Three strictly correlated dipoles in a row of two Gaussian dots

On a continuous line, the density ρ is a sum of normalized peaks, with weights 2.25 for exp(−x²) and 0.75 for exp(−2(x − 4)²). Pairs at distance d repel with w = 1/d³. V is the least mean repulsion of any plan, a joint distribution of the three positions with density ρ.

Bounds on the repulsion are rounded outwards (lower ones down, upper ones up), but the terms of a sum to the nearest. Gaps come from the printed numbers.

Let N(x) be the mean number to the left of x. For falling, convex w, Seidl's plan is optimal (Colombo, De Pascale and Di Marino): draw t uniformly from (0, 1), and put the dipoles where N(x) = t, t + 1 and t + 2. It keeps the count in every interval as steady as whole numbers allow. Here the dipoles' territories meet at x = −0.10 and 0.86.

To bound its energy, cut t into K equal slices. Since w is convex, a pair's mean repulsion in a slice is at least w at its mean distance (Jensen), and at most the chord of w there, drawn across all distances that the positions' ranges allow (w at the least, if they are unbounded). For K = 5, with the chords from unrounded positions:
t | ranges of the positions | mean positions | repulsion ≥ | ≤
0 to 0.2 | −∞ to −0.95, −0.10 to 0.06, 0.86 to 1.42 | −1.280, −0.020, 1.086 | 0.500 + 0.076 + 0.739 ≥ 1.31 | 3.01
0.2 to 0.4 | −0.95 to −0.65, 0.06 to 0.22, 1.42 to 3.58 | −0.79119, 0.13904, 2.89615 | 1.2423 + 0.0199 + 0.0477 ≥ 1.30 | 2.01
0.4 to 0.6 | −0.65 to −0.44, 0.22 to 0.39, 3.58 to 3.96 | −0.543, 0.305, 3.780 | 1.640 + 0.012 + 0.024 ≥ 1.67 | 2.25
0.6 to 0.8 | −0.44 to −0.26, 0.39 to 0.60, 3.96 to 4.31 | −0.35, 0.49, 4.13 | 1.687 + 0.011 + 0.021 ≥ 1.71 | 2.30
0.8 to 1 | −0.26 to −0.10, 0.60 to 0.86, 4.31 to ∞ | −0.18, 0.72, 4.62 | 1.372 + 0.009 + 0.017 ≥ 1.39 | 1.94

Averaging over the slices, with the last upper bound standing for V in gap/V:
K | V ≥ | V ≤ | gap/V | time
1 | 1.19 | no bound | – | 0.01 s
2 | 1.28 | 11.63 | 679% | 0.01 s
5 | 1.476 | 2.302 | 54% | 0.02 s
20 | 1.520 | 1.572 | 3.4% | 0.07 s
100 | 1.52380 | 1.52630 | 0.16% | 0.3 s
500 | 1.524033 | 1.524177 | 0.0094% | 2 s

The dual certificate is the Kantorovich potential u, whose slope at x is the leftward force from the other dipoles when one is at x. With u(−∞) = 0, uncertified and from unrounded positions:
x | ρ | N(x) | the others | u′ | u
−1.5 | 0.13 | 0.038 | −0.1, 0.9 | 0.80 | 0.43
−1 | 0.47 | 0.177 | 0.0, 1.3 | 2.66 | 1.21
−0.5 | 0.99 | 0.539 | 0.3, 3.9 | 6.06 | 3.41
0 | 1.3 | 1.125 | −1.1, 1.1 | 6×10⁻⁸ | 5.77
0.5 | 0.99 | 1.711 | −0.3, 4.1 | −6.04 | 3.42
1 | 0.47 | 2.073 | −1.3, 0.0 | −2.66 | 1.23
1.5 | 0.13 | 2.212 | −0.9, 0.1 | −0.80 | 0.45
2 | 0.023 | 2.245 | −0.9, 0.1 | −0.27 | 0.21
2.5 | 0.0091 | 2.251 | −0.9, 0.1 | −0.11 | 0.12
3 | 0.081 | 2.267 | −0.8, 0.1 | −0.06 | 0.08
3.5 | 0.36 | 2.369 | −0.7, 0.2 | −0.03 | 0.06
4 | 0.60 | 2.625 | −0.4, 0.4 | −0.03 | 0.04
4.5 | 0.36 | 2.881 | −0.2, 0.7 | −0.02 | 0.03
5 | 0.081 | 2.983 | −0.1, 0.8 | −0.01 | 0.02

Moving the peaks, with their shapes fixed (K = 200):
centres | V ≥ | V ≤
0, 2 | 1.79824 | 1.79898
0, 3 | 1.56616 | 1.56684
0, 6 | 1.50507 | 1.50587
0, 8 | 1.50080 | 1.50163